Delsarte–Yudin bounds for 60 axes on ℝP⁶ with the logarithmic repulsion −ln r

N = 60 undirected axes in ℝ⁷ act as classical particles. Two at an angle θ have the distance r = sin θ. The energy E sums −ln r over all 1770 pairs, and E₀ is its minimum.

Bounds are rounded outwards (lower ones down, upper ones up). Gaps come from the printed bounds.

With t = cos²θ, a pair has f(t) = −½ ln(1 − t). The zonal polynomials of ℝP⁶ are P₁ = (7t − 1)/6, P₂ = (33t² − 18t + 1)/16, P₃ = (143t³ − 143t² + 33t − 1)/32, P₄ = (4199t⁴ − 6188t³ + 2730t² − 364t + 7)/384, … By the addition theorem, each structure factor S_k = 1 + (1/30) Σ_pairs P_k(t) is a sum of squares. For h = Σ c_k P_k,
E = 1800 c₀ − 30 h(1) + Σ_pairs (f − h) + 30 Σ_(k≥1) c_k S_k,
so E₀ ≥ 1800 c₀ − 30 h(1) if h ≤ f and c₁, c₂, … ≥ 0.

Where should h touch f? The uniform moments are ⟨t^j⟩ = 1/7, 1/21, 5/231, … If S₁ to S_m vanished, a particle's 59 partners would have Σ t^j = 60⟨t^j⟩ − 1 = 53/7, 13/7, 23/77, … up to j = m. Rule m, the Gauss or Radau quadrature for these sums, puts w partners at each root t of a polynomial. As f's derivatives are nonnegative, its Hermite interpolant there is an h ≤ f. Each has c_k ≥ 0, and proves E₀ ≥ 30 Σ w f. The last column is the rule's own 1 + Σ w P_(m+1)(t), which no real configuration can make negative. All entries are calculated from the unrounded t and w.
m | polynomial | t (w) | f(t) | lower bound | S_(m+1)
1 | 413t − 53 | 0.128 (59) | 0.06867 | 121.54 | −1.8
2 | t(53t − 13) | 0 (28.13), 0.245 (30.87) | 0, 0.1407 | 130.300 | 0.70
At m = 3, 44t² − 3t − 1 has a root outside (0, 1). Rule 2 has S₄ = 2.0, S₅ = 0.16, S₆ = 1.4, S₇ = 0.99, S₈ = 0.93, and nothing negative up to k = 14, so by duality those degrees add nothing.

For an explicit h of degree 2, round the nodes to 0, 0.25, 0.25 (doubled where h is tangent). Calculated unrounded and shown to 6 decimals, f's divided differences are
order 0: 0, 0.143841, 0.143841
order 1: 0.575364, 0.666667
order 2: 0.36521
h = 0.575364t + 0.36521t(t − 0.25)
= 0.484062t + 0.36521t²
= 0.086543 + 0.585658 P₁ + 0.177072 P₂.
Here f − h = t(t − 0.25)² f⁽³⁾(ξ)/6 ≥ 0, h(1) = 0.84927 and E₀ ≥ 130.29.

The best of 1000 numerical descents has, numerically, 6 kinds of site (24 + 18 + 8 + 6 + 3 + 1), with t from 0 to 0.383. Its verified energy gives 130.300 ≤ E₀ ≤ 130.533. Random positions average 159.63, so the correlation energy (the amount that the upper bound saves) is 29.10. Relative to the correlation energy, the gap is 31% at degree 1 and 0.80% at 2.

Of the remaining gap of 0.233, Σ (f − h) supplies 68.1% (all shares are uncertified, and from unrounded values). Here the trial's pairs are assigned to the relaxed optimum's nearest shell in t:
r | partners, relaxed | partners, trial | share of gap
0.869 | 30.9 | 30.2 | 46.6%
1.000 | 28.1 | 28.8 | 21.5%
The S_k supply 31.9%. Forbidding P_k at degree 2 adds the last column to the relative gap. A 0 means zero within the solvers' tolerance.
k | c_k | relaxed S_k | trial S_k | share of gap | loss
1 | 0.585 | 0 | 0.00024 | 1.8% | 448%
2 | 0.176 | 0 | 0.013 | 30.1% | 30%

No slack term can exceed the gap, so a ground state has every r ≥ 0.41 (by interval bounds on the last f − h; the trial's least is 0.786) and S₁ ≤ 0.233/(30c₁) ≤ 0.014.